Three bosons in a lattice of five wells, in one dimension

Three bosons (ħ = m = 1) move in the continuum between hard walls at x = ±5, in the potential v(x) = −2 cos(πx). They have the softened dipolar repulsion w(r) = 1/(r² + 0.5625)^(3/2). E is the lowest level, and E′ the second level.

Bounds, including those on one-particle levels and Onsager's cost, are rounded outwards (lower ones down, upper ones up). Gaps come from the printed numbers.

The lowest one-particle levels are:
orbital | free wavenumber | energy to first order in v | certified at least
1 | (1/10)π | 0.049 + 0 | −0.344
2 | (1/5)π | 0.197 + 0 | −0.240
3 | (3/10)π | 0.444 + 0 | −0.086
4 | (2/5)π | 0.790 + 0 | 0.070
5 | (1/2)π | 1.234 − 1.000 | 0.142
Dropping w gives E ≥ −3 × 0.344 = −1.032.

Onsager: w is positive definite, so the three particles with countercharges 0.2, 0.3 and 0.2 at −3.5, 0 and 3.5 have energy ≥ 0, self-terms included. In place of their repulsion, v gains 0.2w(|x + 3.5|) + 0.3w(|x|) + 0.2w(|x − 3.5|), at a cost of ½(3 + 0.2² + 0.3² + 0.2²)w(0) + 0.12w(3.5) + 0.04w(7) ≤ 3.760. The new levels give E ≥ −3 × 0.140 − 3.760 = −4.180, worse than dropping w.

A preliminary trial state gives E ≤ −0.53. Bazley's inequality w ≥ P[P(w + c)⁻¹P]⁻¹P − c holds for any projection P and shift c > 0. If P keeps the orbital products with energy under the cutoff −0.53 + 3c, all others stay at or above −0.53, and a finite matrix gives the bound. Projected singly, the pairs in the orbitals (1,1,1), even or odd under exchange, would trade means for harmonic means:
pair | number | ⟨w⟩ | 1/⟨1/(w + 0.05)⟩ − 0.05
(1,1) even | 3 | 0.532 | 0.094
First order is about −1.032 + 3 × 0.532 ≈ 0.564. The cutoff −0.38 keeps 14 states and gives −0.630. The best trial state's main configurations in the first eight orbitals have these uncertified weights.
orbitals | energy | in that matrix's lowest state | in the best trial state
(1,1,1) | −3 × 0.344 = −1.032 | 0.5139 | 0.2859
(1,1,3) | −2 × 0.344 − 0.086 = −0.774 | 0.2176 | 0.2164
(1,2,2) | −0.344 − 2 × 0.240 = −0.824 | 0.2313 | 0.2083
(2,2,5) | −2 × 0.240 + 0.142 = −0.338 | left out | 0.0577
(3,3,3) | −3 × 0.086 = −0.258 | left out | 0.0524
(1,1,5) | −2 × 0.344 + 0.142 = −0.546 | 0.0239 | 0.0519
(2,3,4) | −0.240 − 0.086 + 0.070 = −0.256 | left out | 0.0330
all others | – | 0.0133 | 0.0944

Rayleigh–Ritz gives upper bounds, and gaps are relative to w's effect, 0.498.
c | cutoff | states | lower | upper | gap | time
0.05 | −0.38 | 14 | −0.63 | −0.23 | 80% | 40 ms
0.7 | 1.57 | 35 | −0.546 | −0.527 | 3.8% | 40 ms
2 | 5.47 | 126 | −0.5351 | −0.5337 | 0.28% | 50 ms
5 | 14.47 | 477 | −0.534203 | −0.534135 | 0.014% | 0.14 s
10 | 29.47 | 1332 | −0.5341583 | −0.5341532 | 0.0010% | 1.0 s
So −0.5341583 ≤ E ≤ −0.5341532. The trial state has ⟨Σw⟩ ≈ 0.199 and largest natural occupations 1.847, 0.680, 0.349, 0.066.

The same method encloses the other states.
state | bound without w | main orbitals and weight | lower | upper | minus E
second level | −0.928 | (1,1,4), 32% | −0.3623979 | −0.3623926 | [0.1717553, 0.1717657]
third level | −0.824 | (2,2,3), 18% | −0.2415425 | −0.2415378 | [0.2926107, 0.2926205]

Other repulsions give:
w | E | E′ − E
0.1/(r² + 0.5625)^(3/2) | [−0.90315, −0.90311] | [0.13169, 0.13179]
0.25/(r² + 0.5625)^(3/2) | [−0.78376, −0.78364] | [0.15282, 0.15308]
0.5/(r² + 0.5625)^(3/2) | [−0.66562, −0.66548] | [0.16093, 0.16122]
1.5/(r² + 0.5625)^(3/2) | [−0.45047, −0.45043] | [0.19138, 0.19146]